Stretching zero-point energy of acetyl nitrate

Consider the 9 bonds of acetyl nitrate (SMILES CC(=O)O[N+](=O)[O-]), with the dihedrals O–N–O–C near 90° and O–C–O–N near 0°, leaving out all other motion: 1 and 2 are N–O (1.185 Å, a = 2.64 Å⁻¹); 3 is N–O (1.513 Å, a = 1.84 Å⁻¹); 4 is C–O (1.377 Å, a = 2.29 Å⁻¹); 5 is C–C (1.506 Å, a = 1.84 Å⁻¹); 6 is C–O (1.197 Å, a = 2.25 Å⁻¹); 7 is C–H (1.097 Å, a = 1.91 Å⁻¹); 8 and 9 are C–H (1.101 Å, a = 1.92 Å⁻¹). With Δrᵢ a bond's extension and aᵢ its Morse parameter, let xᵢ = aᵢΔrᵢ ∈ ℝ, pᵢ = −i∂/∂xᵢ and yᵢ = 1 − exp(−xᵢ). Wilson's kinetic matrix and B3LYP/def2-SVP force constants, rounded and without couplings under 0.4%, give symmetric matrices g and f. In cm⁻¹, H = p·gp + y·fy, with

p·gp = 15.74(p₁² + p₂²) + 7.644p₃² + 12.89p₄² + 9.512p₅² + 12.45p₆² + 66.15p₇² + 66.84(p₈² + p₉²) − 11.51p₁p₂ − 4.624(p₁p₃ + p₂p₃) − 3.281p₃p₄ − 3.948p₄p₅ − 7.847p₄p₆ − 7.113p₅p₆ − 3.204p₅p₇ − 3.392(p₅p₈ + p₅p₉) − 3.561(p₇p₈ + p₇p₉) − 3.114p₈p₉,
y·fy = 47830(y₁² + y₂²) + 16330y₃² + 24150y₄² + 34300y₅² + 71850y₆² + 37950y₇² + 36550(y₈² + y₉²) + 10750y₁y₂ + 9908(y₁y₃ + y₂y₃) − 1914(y₁y₄ + y₂y₄) + 1420(y₁y₆ + y₂y₆) + 8334y₃y₄ − 1734y₃y₅ − 3905y₃y₆ − 207.9y₃y₇ + 5459y₄y₅ + 14480y₄y₆ + 6737y₅y₆ + 716.3(y₅y₈ + y₅y₉).

Bound its lowest eigenvalue E. All claims are about this model, not about experiment.

Bounds, including any figure marked "at least", are rounded outwards (lower ones down, upper ones up); within lower bounds, ε and d·η/2 are rounded up, and the bonds' energies down. The percentages below come from the printed numbers.

Uncoupled, each bond would be a Morse oscillator with energy √(gᵢᵢfᵢᵢ) − gᵢᵢ/4, in all 2·863.731 + 351.397 + 554.714 + 568.815 + 942.685 + 1567.884 + 2·1546.301 = 8805.559. Since |2gᵢⱼpᵢpⱼ| ≤ ε(gᵢᵢpᵢ² + gⱼⱼpⱼ²) for ε = |gᵢⱼ|/√(gᵢᵢgⱼⱼ), and likewise for f, paying for the cross terms leaves the shares (0.423, 0.423, 0.412, 0.345, 0.294, 0.363, 0.882, 0.881, 0.881) of the gᵢᵢ and (0.667, 0.667, 0.334, 0.463, 0.778, 0.674, 0.995, 0.989, 0.989) of the fᵢᵢ. So E ≥ 2·459.21 + 130.27 + 221.87 + 272.47 + 466.69 + 1469.69 + 2·1444.25 = 6367.91, and with one quantum in bond 3 the next level is at least 6623.73.

Completing a square with any vector field F(x) gives p·gp ≥ div F − F·g⁻¹F. Take F = N(y − η) for a matrix N with diagonal d, so that div F = Σdᵢ(1 − yᵢ), and put η = f⁻¹d/2. What remains is a quadratic form, and

E ≥ tr N − d·η/2 whenever f − Nᵀg⁻¹N ⪰ 0.

For N = diag(647.3, 647.3, 252.8, 374.5, 311, 669, 1494.5, 1478.2, 1478.2) that matrix has the pivots 13500, 7000, 5690, 7530, 20300, 15700, 3340, 2300, 1.84, and E ≥ 7352.8 − 51.72. The choice N = √(gf) makes the matrix vanish. Its trace is half the sum of the harmonic frequencies 629.5, 908.0, 1139.6, 1424.4, 1892.2, 1910.6, 3058.1, 3162.2, 3200.6, which before their rounding is at least 8662.61. It has d = (834.64, 834.64, 310.37, 516.20, 541.06, 917.03, 1583.88, 1562.40, 1562.40) and η = (0.00756, 0.00756, 0.00388, 0.00834, 0.00637, 0.00520, 0.0209, 0.0213, 0.0213), whose unrounded values give d·η/2 ≤ 63.01.

From above, take the product of exp(−bᵢ(1 − mᵢ)xᵢ + bᵢyᵢ), with b = (55.12, 55.12, 46.22, 43.28, 60.05, 75.97, 23.95, 23.38, 23.38) and means ⟨y⟩ = m = (0.00778, 0.00778, 0.00494, 0.00895, 0.00677, 0.00534, 0.0209, 0.0213, 0.0213). Its energy is 4372.14 (kinetic) + 4373.02 (variances) + 64.41 (m·fm). Ritz's method multiplies it by polynomials in y. Each distance below is to the best opposite bound, 8599.60 or 8600.8, relative to the anharmonic correction 63.01.

method | bound | distance | time
N diagonal | ≥ 7301.08 | 2060% | 60 ms
N on bonds that meet (35 entries) | ≥ 8490.8 | 175% | 90 ms
N full (81 entries) | ≥ 8599.60 | 1.9% | 60 ms
degree 0 (1 function) | ≤ 8809.6 | 333% | 60 ms
degree 2 (55 functions) | ≤ 8624.9 | 40% | 80 ms
degree 4 (715 functions) | ≤ 8603.3 | 5.9% | 100 ms
degree 6 (5005 functions) | ≤ 8600.8 | 1.9% | 400 ms

Temple's inequality cannot start, since 6623.73 is 1980 below the trial energy. So 8599.60 ≤ E ≤ 8600.8 for acetyl nitrate, and the uncoupled value is too high by at least 200.

Forcing some entries of N to zero, and maximizing its trace again, shows what the 5 kinds of pair with the largest |NᵢⱼNⱼᵢ| are worth; the loss is the fall in the lower bound. Couplings are relative to the geometric mean of the diagonal, and the correlation of the y's is the Ritz state's.

pairs | bonds | in g | in f | correlation | loss
(1,2) | N–O, N–O | −0.366 | 0.112 | −0.226 | 230
(5,6) | C–C, C–O | −0.327 | 0.068 | −0.187 | 210
(4,5) | C–O, C–C | −0.178 | 0.095 | −0.152 | 74
(4,6) | C–O, C–O | −0.310 | 0.174 | −0.241 | 100
(1,3) (2,3) | N–O, N–O | −0.211 | 0.177 | −0.182 | 67

For other masses, recalculate the full N, and the Ritz value at degree 6 with b and m adapted to the new g. A deuteron on bond 7 makes g₇₇ = 35.66 and 8185.0 ≤ E ≤ 8186.2. A deuteron on bond 8 makes g₈₈ = 36.03 and 8190.6 ≤ E ≤ 8191.8. In this model deuterium therefore prefers bond 7 (C–H), by at least 4.4 cm⁻¹.

Gaps and ratios use the printed bounds unless stated. Intermediate decimals and uncertified values are each rounded from full precision. The final lower bound is that of the full N, kept to eight decimals.